A ladder of bounds on the lowest ¹Σ⁺, ³Σ⁺ and ³Π levels of He₂H₂⁴⁺ (line, R = 2.5 bohr)

Two electrons move in the continuum around fixed nuclei: He(1), H(1), He(2) and H(2) lie on a line in that order, with spacing R, where R = 2.5. In atomic units Ĥ = h₁ + h₂ + 1/r₁₂, with h = −∇²/2 − 2/r_He(1) − 1/r_H(1) − 2/r_He(2) − 1/r_H(2). Energies omit the nuclear repulsion, 3·2/2.5 + 1/5 + 4/5 + 2/7.5 ≈ 3.667. The point group is C∞v, of whose rotations about the z axis only multiples of 45° are used to sort the states. In each of the sectors ¹Σ⁺ (totally symmetric), ³Σ⁺ and ³Π (transforming like x), the levels are E₀ ≤ E₁ ≤ …, with each multiplet counted once. Enclose E₀.

Bounds are rounded outwards (lower ones and ρ down, upper ones up). Percentage gaps come from the printed numbers.

The simplest bound unites the centres. With the hydrogen-like g_A = −∇²/2 − 6/r_A, h = (1/3)g_He(1) + (1/6)g_H(1) + (1/3)g_He(2) + (1/6)g_H(2), so dropping the repulsion and filling each g's shells gives at least −36 for singlets (1s²) and −22.5 for triplets (1s 2s). The states of h below −0.83 are counted by the eigenvalues above 1 of its Birman–Schwinger kernel. Expanding that in 2024 Sturmians, with a bound on the rest, shows that eigenvalue number 25 is at most 0.979, so there are only 24: 10×σ + 5×π + 2×δ. Gaussian orbitals |i⟩ approximate those, and 3×π + 4×σ more allow for correlation. Bounds on their residuals prove h ≥ Σ eᵢ|i⟩⟨i| − 0.83(1 − P), where P projects on all 34. These are the main ones used below, with their radius about the centre of charge, their mean inverse distance from each kind of centre (which shows where they sit) and their e:

orbital | √⟨r²⟩ | ⟨1/r_He(1)⟩ | ⟨1/r_H(1)⟩ | ⟨1/r_He(2)⟩ | ⟨1/r_H(2)⟩ | e
1σ | 1.85 | 0.20 | 0.41 | 1.99 | 0.40 | −3.2088
2σ | 3.35 | 1.97 | 0.42 | 0.21 | 0.14 | −2.9517
3σ | 1.70 | 0.44 | 1.14 | 0.46 | 0.22 | −2.1871
4σ | 3.83 | 0.17 | 0.27 | 0.53 | 0.99 | −1.7765
1π | 2.5 | 0.25 | 0.43 | 0.52 | 0.28 | −1.5924
2π | 3.3 | 0.44 | 0.39 | 0.33 | 0.22 | −1.4058

¹Σ⁺ has 14·15/2 (σ⊗σ) + 8·9/2 (π⊗π) + 2·3/2 (δ⊗δ) = 144 configurations. ³Σ⁺ has 14·13/2 (σ⊗σ) + 8·7/2 (π⊗π) + 2·1/2 (δ⊗δ) = 120 configurations. ³Π has 14·8 (σ⊗π) + 8·2 (π⊗δ) = 128 configurations. Without repulsion a configuration has its bare energy, the sum of its e. A state with an electron outside P is only known to lie above −3.2088 − 0.83 = −4.0388, a ceiling on every bound from these orbitals. Bazley's projection restores part of the repulsion: by Cauchy–Schwarz, 1/r₁₂ is at least the operator that is (Q r₁₂ Q)⁻¹ on a set Q of configurations and 0 elsewhere, so that replacement lowers every level.

Alone in Q, a configuration is lifted by 1/⟨r₁₂⟩, which is less than its true ⟨1/r₁₂⟩, while the others stay at their bare energies. The lowest few are:

sector | configuration | bare | ⟨r₁₂⟩ | bare + 1/⟨r₁₂⟩ | ⟨1/r₁₂⟩
¹Σ⁺ | (1σ)² | −3.2088 − 3.2088 = −6.4176 | 1.107 | −5.51 | 1.24
¹Σ⁺ | 1σ 2σ | −3.2088 − 2.9517 = −6.1605 | 4.965 | −5.96 | 0.208
¹Σ⁺ | (2σ)² | −2.9517 − 2.9517 = −5.9034 | 1.132 | −5.02 | 1.22
¹Σ⁺ | 1σ 3σ | −3.2088 − 2.1871 = −5.3959 | 2.702 | −5.03 | 0.465
³Σ⁺ | 1σ 2σ | −3.2088 − 2.9517 = −6.1605 | 4.970 | −5.96 | 0.207
³Σ⁺ | 1σ 3σ | −3.2088 − 2.1871 = −5.3959 | 2.806 | −5.04 | 0.406
³Σ⁺ | 2σ 3σ | −2.9517 − 2.1871 = −5.1388 | 2.962 | −4.80 | 0.384
³Σ⁺ | 1σ 4σ | −3.2088 − 1.7765 = −4.9853 | 2.558 | −4.59 | 0.450
³Π | 1σ 1π | −3.2088 − 1.5924 = −4.8012 | 2.607 | −4.42 | 0.467
³Π | 1σ 2π | −3.2088 − 1.4058 = −4.6146 | 4.006 | −4.36 | 0.312
³Π | 2σ 1π | −2.9517 − 1.5924 = −4.5441 | 4.475 | −4.32 | 0.255
³Π | 2σ 2π | −2.9517 − 1.4058 = −4.3575 | 3.341 | −4.06 | 0.403

With Q made of all configurations of the lowest orbitals (48 s in all), each sector's first two levels are bounded as follows:

orbitals | size of Q in ¹Σ⁺ | E₀ ≥ | E₁ ≥ | size of Q in ³Σ⁺ | E₀ ≥ | E₁ ≥ | size of Q in ³Π | E₀ ≥ | E₁ ≥
1 | 1 | −6.1605 | −5.9034 | 0 | −6.1605 | −5.3959 | 0 | −4.8012 | −4.6146
2 | 3 | −5.9594 | −5.5127 | 1 | −5.9593 | −5.3959 | 0 | −4.8012 | −4.6146
3 | 6 | −5.9577 | −5.5089 | 3 | −5.9576 | −5.0365 | 0 | −4.8012 | −4.6146
4 | 10 | −5.9573 | −5.4998 | 6 | −5.9572 | −5.0337 | 0 | −4.8012 | −4.6146
7 | 16 | −5.9568 | −5.4859 | 10 | −5.9567 | −5.0252 | 5 | −4.6146 | −4.4161
11 | 31 | −5.9562 | −5.4803 | 22 | −5.9561 | −5.0210 | 14 | −4.4504 | −4.3530
18 | 47 | −5.9561 | −5.4751 | 34 | −5.9560 | −5.0194 | 36 | −4.4464 | −4.3194
24 | 73 | −5.9560 | −5.4690 | 56 | −5.9559 | −5.0189 | 60 | −4.4455 | −4.3190
28 | 102 | −5.9554 | −5.4630 | 82 | −5.9554 | −5.0165 | 84 | −4.4450 | −4.3185
34 | 144 | −5.9553 | −5.4221 | 120 | −5.9552 | −5.0146 | 128 | −4.4425 | −4.3177

For a normalized ψ of K symmetrized correlated Gaussians, λ = ⟨Ĥ⟩ is an upper bound and r = (Ĥ − λ)ψ is the residual. If λ < ρ ≤ E₁, then (Ĥ − E₀)(Ĥ − ρ) ≥ 0, which gives Temple's E₀ ≥ λ − ‖r‖²/(ρ − λ). Even with half its kinetic energy, h is certified to stay above −6.7. So with T the electrons' kinetic energy and any s > 0, Ĥ + c ≥ (T + s)/2 for c = 13.4 + s/2. Dividing the product by Ĥ + c discounts the residual's short wavelengths, and gives the weighted bound E₀ ≥ λ − μ(ρ + c)/(ρ − λ) for a certified μ ≥ 2⟨r|(T + s)⁻¹|r⟩. Both norms are rounded up far enough to cover the rounding of λ.

¹Σ⁺ has ρ = −5.423, s = 5 and c = 15.9:

K | λ | ‖r‖² | μ | Temple's bound | weighted bound | seconds
4 | −5.853 | 7.96 | 0.151 | −24.4 | −9.533 | 0.2
8 | −5.927 | 4.47 | 0.0273 | −14.80 | −6.495 | 0.4
16 | −5.941 | 2.41 | 0.00601 | −10.60 | −6.063 | 1.0
32 | −5.9447 | 1.27 | 0.00125 | −8.38 | −5.9699 | 2.1
64 | −5.94529 | 0.559 | 0.000146 | −7.02 | −5.94822 | 5.2
128 | −5.945357 | 0.213 | 1.52×10⁻⁵ | −6.354 | −5.945662 | 16
256 | −5.9453636 | 0.0868 | 1.40×10⁻⁶ | −6.112 | −5.9453917 | 58

In the last row ρ − λ = 0.5223636, so the weighted bound subtracts 1.40×10⁻⁶·10.477/0.5223636 ≤ 0.0000281.

³Σ⁺ has ρ = −5.015, s = 5 and c = 15.9:

K | λ | ‖r‖² | μ | Temple's bound | weighted bound | seconds
4 | −5.853 | 7.96 | 0.151 | −15.36 | −7.815 | 0.2
8 | −5.927 | 4.47 | 0.0273 | −10.83 | −6.253 | 0.5
16 | −5.9417 | 2.41 | 0.00597 | −8.55 | −6.0119 | 1.1
32 | −5.9446 | 1.25 | 0.00116 | −7.29 | −5.9582 | 2.2
64 | −5.94520 | 0.483 | 0.000121 | −6.465 | −5.94662 | 5.7
128 | −5.945250 | 0.194 | 1.06×10⁻⁵ | −6.154 | −5.945375 | 17
256 | −5.9452542 | 0.0795 | 1.03×10⁻⁶ | −6.0308 | −5.9452663 | 58

In the last row ρ − λ = 0.9302542, so the weighted bound subtracts 1.03×10⁻⁶·10.885/0.9302542 ≤ 0.0000121.

³Π has ρ = −4.318, s = 5 and c = 15.9 (its Gaussians also reach ³Φ, which Bazley's bound puts above −4.0388):

K | λ | ‖r‖² | μ | Temple's bound | weighted bound | seconds
4 | −4.383 | 3.31 | 0.0450 | −55.4 | −12.402 | 0.3
8 | −4.416 | 2.59 | 0.0246 | −30.9 | −7.324 | 0.8
16 | −4.430 | 1.26 | 0.00710 | −15.7 | −5.165 | 1.7
32 | −4.4348 | 0.804 | 0.00171 | −11.32 | −4.6044 | 3.8
64 | −4.4356 | 0.393 | 0.000373 | −7.78 | −4.4724 | 9.4
128 | −4.43587 | 0.171 | 7.61×10⁻⁵ | −5.89 | −4.44335 | 29
256 | −4.43590 | 0.121 | 2.19×10⁻⁵ | −5.47 | −4.43806 | 100

In the last row ρ − λ = 0.11790, so the weighted bound subtracts 2.19×10⁻⁵·11.582/0.11790 ≤ 0.00216.

Here are the lower bounds together. In brackets is each one's gap to the best upper bound, relative to the ionization energy (the ion's ground energy, from a separate trial function, less this level's upper bound: −3.204 + 5.945 = 2.741 for ¹Σ⁺, −3.204 + 5.945 = 2.741 for ³Σ⁺, −3.204 + 4.435 = 1.231 for ³Π).

method | ¹Σ⁺ | ³Σ⁺ | ³Π
united centres | −36 (1096%) | −22.5 (604%) | −22.5 (1467%)
bare | −6.4176 (17%) | −6.1605 (7.9%) | −4.8012 (30%)
Bazley, one configuration | −6.1605 (7.8%) | −5.9593 (0.51%) | −4.6146 (15%)
Bazley, 34 orbitals | −5.9553 (0.36%) | −5.9552 (0.36%) | −4.4425 (0.54%)
Temple | −6.112 (6.1%) | −6.0308 (3.1%) | −5.47 (84%)
weighted | −5.9453917 (0.0010%) | −5.9452663 (0.00044%) | −4.43806 (0.18%)
E₀ ∈ | [−5.9453917, −5.9453636] | [−5.9452663, −5.9452542] | [−4.43806, −4.43590]

³Σ⁺ − ¹Σ⁺ is in [0.0000973, 0.0001375], and the first row whose bound on ³Σ⁺ proves that order is "weighted". ³Π − ¹Σ⁺ is in [1.5073036, 1.5094917], and the first row whose bound on ³Π proves that order is "bare". Adding at least 3.666 for the centres puts ¹Σ⁺ above −2.280, at least 1.720 above separated ground-state He⁺ + He⁺ + H⁺ + H⁺ (−2 − 2 = −4). Adding at least 3.666 for the centres puts ³Σ⁺ above −2.280, at least 1.720 above separated ground-state He⁺ + He⁺ + H⁺ + H⁺. The lowest triplet is ³Σ⁺, as the same methods give ³Π ≥ −4.43806 and at least −4.0388 in every other sector. The last trial functions have these means, which are not bounds (Σ runs over the electrons, and equivalent centres are averaged):

state | kinetic energy | r₁₂ | 1/r₁₂ | Σ1/r_He(1) | Σ1/r_H(1) | Σ1/r_He(2) | Σ1/r_H(2)
¹Σ⁺ | 3.954 | 5.01 | 0.205 | 2.177 | 0.823 | 2.196 | 0.535
³Σ⁺ | 3.956 | 5.01 | 0.205 | 2.178 | 0.823 | 2.196 | 0.535
³Π | 2.538 | 4.20 | 0.272 | 0.652 | 0.848 | 2.261 | 0.572